Extended Bose–Hubbard model on the two-sublattice square lattice at filling 1/2

Each site of the infinite two-sublattice square lattice (A and B sites alternate as on a chessboard) holds any number of bosons, n = b†b. An A site (1/2 of all) has 4 neighbours, and a B site has 4 neighbours.
H = −Σ_⟨ij⟩ K_ij + 4 Σ_⟨ij⟩ n_i n_j + Σ u_i, with K_ij = b_i†b_j + h.c. and u = 15n(n − 1), to which B sites add 20n.
Bound e, the lowest energy per site at mean density ⟨n⟩ = 1/2.

Bounds and percentage ranges are rounded outwards (lower ends down, upper ends up). Gaps and other percentages come from the printed numbers.

Anderson's bound writes H as a sum of overlapping cluster Hamiltonians h, each at least its lowest level. Single bonds need no chemical potential here. Each h conserves N = Σ n, so small N can be diagonalized (levels at or near the minimum are rounded down, to certified floors). For the tail of large N, h is bounded by a sum of one-site floors, since ±K_ij ≤ n_i + n_j, and n_i n_j ≥ 0.
A bond, from A to B, has h = −K₁₂ + 4n₁n₂ + ¼u₁ + ¼u₂. On |0, 2⟩, |1, 1⟩, |2, 0⟩ it is [35/2, −√2, 0; −√2, 9, −√2; 0, −√2, 15/2]. For N = 0…2 the lowest levels are 0, −0.1926, 6.598. For whole n the floor is 3.75n² − 4.75n ≥ 5n − 6 on A and 3.75n² + 0.25n ≥ 5n − 1 on B, so h ≥ 5N − 7, which is at least 3 from N = 2 on. So e ≥ 2 × (−0.1926) ≥ −0.386.

For the star of bonds around an A site, let h be 0.09u − 1.68n at the centre, plus the mean of 0.36u − 8.68n − 0.16K + 1.6n n_centre over its 4 neighbours. For N = 0…6 the lowest levels are 0, −1.6849, −1.674, −1.653, −1.643, −1.571, 0.938. For whole n the floor is 1.35n² − 3.19n ≥ 2n − 4.98 on the centre and 1.35n² − 1.76n ≥ 2n − 2.41 on each of 4 tips, so h ≥ 2N − 14.62, which is at least −0.62 from N = 7 on.
For the star of bonds around a B site, let h be 0.64u + 6.66n at the centre, plus the mean of 0.91u − 0.34n − 3.84K + 14.4n n_centre over its 4 neighbours. For N = 0…4 the lowest levels are 0, −0.272, −0.41, −0.4657, −0.465. For whole n the floor is 9.6n² + 6.02n ≥ 6n on the centre and 3.4125n² − 4.4575n ≥ 6n − 7.265 on each of 4 tips, so h ≥ 6N − 29.06, which is at least 0.94 from N = 5 on.
The stars add up to H with u replaced by u − 2.02n, so e ≥ 1.01 + 1/2 × (−1.6849) + 1/2 × (−0.4657) ≥ −0.066.

Trial states bound e from above. The best Gutzwiller product of one-site states that was found has n = 1 on A, and n = 0 on B. On-site energy 0, neighbours' interaction 0 and hopping 0 give, allowing 0.001 for rounding errors, e ≤ 0.001. Products of clusters of 2 sites, holding 1/4 of the bonds, give −0.015. Those of 4 sites, holding 1/2 of the bonds, give −0.031.

In the table, a cluster's bonds first have equal weights within a class, each with its share of its ends. Then each u, n, K_ij and n_i n_j gets its own weight. The chemical potential is optimized for every entry. Sectors up to the listed N are certified one by one, on symmetric states, which hold the lowest level by Perron–Frobenius. A double star is a bond and every bond that touches it. 'With all neighbours' adds every adjacent site, and all bonds among them. Gaps from the reweighted bounds to −0.031 are relative to T = 0.0631, the size of the hopping energy in the cluster product.
clusters | sites | N ≤ | states in the largest sector | e ≥ (equal) | e ≥ (reweighted) | gap | seconds
bonds | 2 | 24 | 25 | −0.386 | −0.386 | 563% | 0.1
4-rings | 4 | 6 | 30 | −0.146 | −0.146 | 182% | 0.07
stars | 5, 5 | 7 | 38 | −0.110 | −0.065 | 54% | 0.5
two 4-rings on one bond | 6 | 8 | 671 | −0.121 | −0.090 | 94% | 0.5
double stars | 8 | 12 | 4237 | −0.103 | −0.065 | 54% | 3
bonds with all neighbours | 8 | 10 | 10256 | −0.103 | −0.065 | 54% | 7

Once averaged over the lattice's symmetries, a state has the same ⟨n⟩, ⟨u⟩ and ⟨K⟩ throughout each class, and reweighting exploits that. The optimum of the equally weighted bonds with all neighbours has these uncertified averages:
part | averages | its best share of the class's u or K
α: 1 A site of degree 4 | ⟨n⟩ = 0.99, ⟨u⟩ = 0.004 | 0.29
β: 1 B site of degree 4 | ⟨n⟩ = 0.01, ⟨u⟩ = 0.16 | 0.77
γ: 2 B sites of degree 2 | ⟨n⟩ = 0.01, ⟨u⟩ = 0.14 | 0.07
δ: 1 B site of degree 1 | ⟨n⟩ = 0.003, ⟨u⟩ = 0.06 | 0.16
ε: 2 A sites of degree 2 | ⟨n⟩ = 0.99, ⟨u⟩ = 0.003 | 0.48
ζ: 1 A site of degree 1 | ⟨n⟩ = 1.00, ⟨u⟩ = 0.002 | 0.23
1 bond α–β | ⟨K⟩ = 0.07 | 0.24
2 bonds α–γ | ⟨K⟩ = 0.09 | 0.01
1 bond α–δ | ⟨K⟩ = 0.11 | 0.01
2 bonds β–ε | ⟨K⟩ = 0.09 | 0.50
1 bond β–ζ | ⟨K⟩ = 0.11 | 0.24
2 bonds γ–ε | ⟨K⟩ = 0.14 | <0.01
After reweighting, ⟨u⟩ = 0.003 on A sites, ⟨u⟩ = 0.08 on B sites and ⟨K⟩ = 0.07 on bonds. Leaving the weights of n, of u or of the bonds unoptimized gives −0.066, −0.065 or −0.096. With all weights free, also making equivalent sites agree on every P(n) up to n = 4 adds nothing visible. At the reweighted optimum (−0.065) the 8-site cluster has N = 4. Thus −0.065 ≤ e ≤ −0.031, and the Gutzwiller bound is too high by 50% to 105% of T.

With the hopping scaled by s, using reweighted bonds with all neighbours (the Gutzwiller bound stays at 0.001):
s | e ≥
1/4 | −0.004
1/2 | −0.016
3/4 | −0.036
5/4 | −0.104
3/2 | −0.153
2 | −0.290
As e is concave in s, the true hopping energy at s = 1 is at least (−0.153 + 0.031)/0.5 = −0.244 and at most (−0.031 + 0.004)/0.75 = −0.036.